Ternary alloy on the chain: how to share the energy among clusters

The infinite chain has a site at every integer x, and R is the distance between two sites. Each site holds an atom X, Y or Z. An X or Y has the energy −μ, and a pair of them has V, labelled by its symmetry class and species. Z has no energy.

class | R² | example | pairs per site
1 | 1 | 0 to 1 | 1
3 | 9 | 0 to 3 | 1

Bound the ground-state energy per site, E₀, for (V₁_XX, V₁_YY, V₁_XY, V₃_XX, V₃_YY, V₃_XY, μ_X, μ_Y) = (3, 3, 1, −1, 1, 1, 1, 1), (3, 1, 2, 1, 3, −1, 1, 4) and (8, 3, 3, 2, 1, −2, 1, 2).

With θ and P the fractions of sites and of ordered pairs that hold those species, the energy per site is E = V₁_XX P₁_XX + V₁_YY P₁_YY + 2V₁_XY P₁_XY + V₃_XX P₃_XX + V₃_YY P₃_YY + 2V₃_XY P₃_XY − μ_X θ_X − μ_Y θ_Y. If a cluster's energy ε averages to E over its symmetry images, then E₀ ≥ min ε. Equal shares divide each coefficient by the number of such terms in the cluster. Optimized shares, from a linear program, move weight between terms that are congruent under the lattice's symmetries. Consistent marginals also allow differences of congruent products that are not in H, which average to zero too. Every bound is checked exactly on all states. The clusters need not be nested, and a site's letter also stands for its value.

sites | cluster | terms in θ_X, θ_Y, P₁_XX, P₁_YY, P₁_XY, P₃_XX, P₃_YY, P₃_XY | states up to symmetry
4 | a at −1, b at 0, c at 2, d at 3 | 4, 4, 2, 2, 4, 2, 2, 4 | 45
5 | a at −1, b at 0, c at 1, d at 2, e at 3 | 5, 5, 4, 4, 8, 2, 2, 4 | 135
6 | a at −2, b at −1, c at 0, d at 1, e at 2, f at 3 | 6, 6, 5, 5, 10, 3, 3, 6 | 378

For (3, 3, 1, −1, 1, 1, 1, 1), take species Y where x ≡ 0, 2 mod 6; species X for 1, 4; otherwise species Z (6-site cell). Its moments (θ_X, θ_Y, P₁_XX, P₁_YY, P₁_XY, P₃_XX, P₃_YY, P₃_XY) are (1/3, 1/3, 0, 0, 1/6, 1/3, 0, 0), so E₀ ≤ −2/3. The table gives a lowest state of each cluster under equal shares, and its lower bounds. Gaps, in brackets, are relative to the ordering energy (a uniformly random configuration’s energy minus this one’s), 4/9 + 2/3 = 10/9. Consistent marginals gain nothing over optimized shares on these clusters. An entry “same” repeats the bound to its left.

sites | lowest state | equal | optimized
4 | ZXZX | −1 (30%) | same
5 | ZXZZX | −9/10 (21%) | −2/3
6 | XZZXZX | −5/6 (15%) | −2/3

So E₀ = −2/3. On 5 sites equal shares pick ZXZZX, which, averaged over the cluster's symmetries, gives ⟨cˣ⟩ = 0 but ⟨aˣ⟩ = 1/2 (aˣ is 1 if a holds X, and otherwise 0), although these are congruent.

For (3, 1, 2, 1, 3, −1, 1, 4), take species X where x ≡ 0 mod 6; species Z for 1, 5; otherwise species Y (6-site cell). Its moments are (1/6, 1/2, 0, 1/3, 0, 0, 0, 1/6), so E₀ ≤ −13/6. Gaps, in brackets, are relative to the ordering energy, −5/9 + 13/6 = 29/18. Consistent marginals gain nothing over optimized shares on these clusters.

sites | lowest state | equal | optimized
4 | ZXYY | −9/4 (5.2%) | same
5 | XZYYY | −13/5 (27%) | −13/6
6 | YZXZYY | −23/10 (8.3%) | −13/6

So E₀ = −13/6.

For (8, 3, 3, 2, 1, −2, 1, 2), take species Y where x ≡ 0, 2 mod 6; species X for 3, 5; otherwise species Z (6-site cell). Its moments are (1/3, 1/3, 0, 0, 1/6, 0, 0, 1/3), so E₀ ≤ −4/3. Gaps, in brackets, are relative to the ordering energy, 7/9 + 4/3 = 19/9. Consistent marginals gain nothing over optimized shares on these clusters.

sites | lowest state | equal | optimized
4 | ZXZY | −7/4 (20%) | same
5 | XYZYX | −17/10 (17%) | −4/3
6 | XZXYZY | −26/15 (19%) | −4/3

So E₀ = −4/3.

The linear programs for the two largest clusters took 0.06 s on 5 sites and 0.2 s on 6 sites.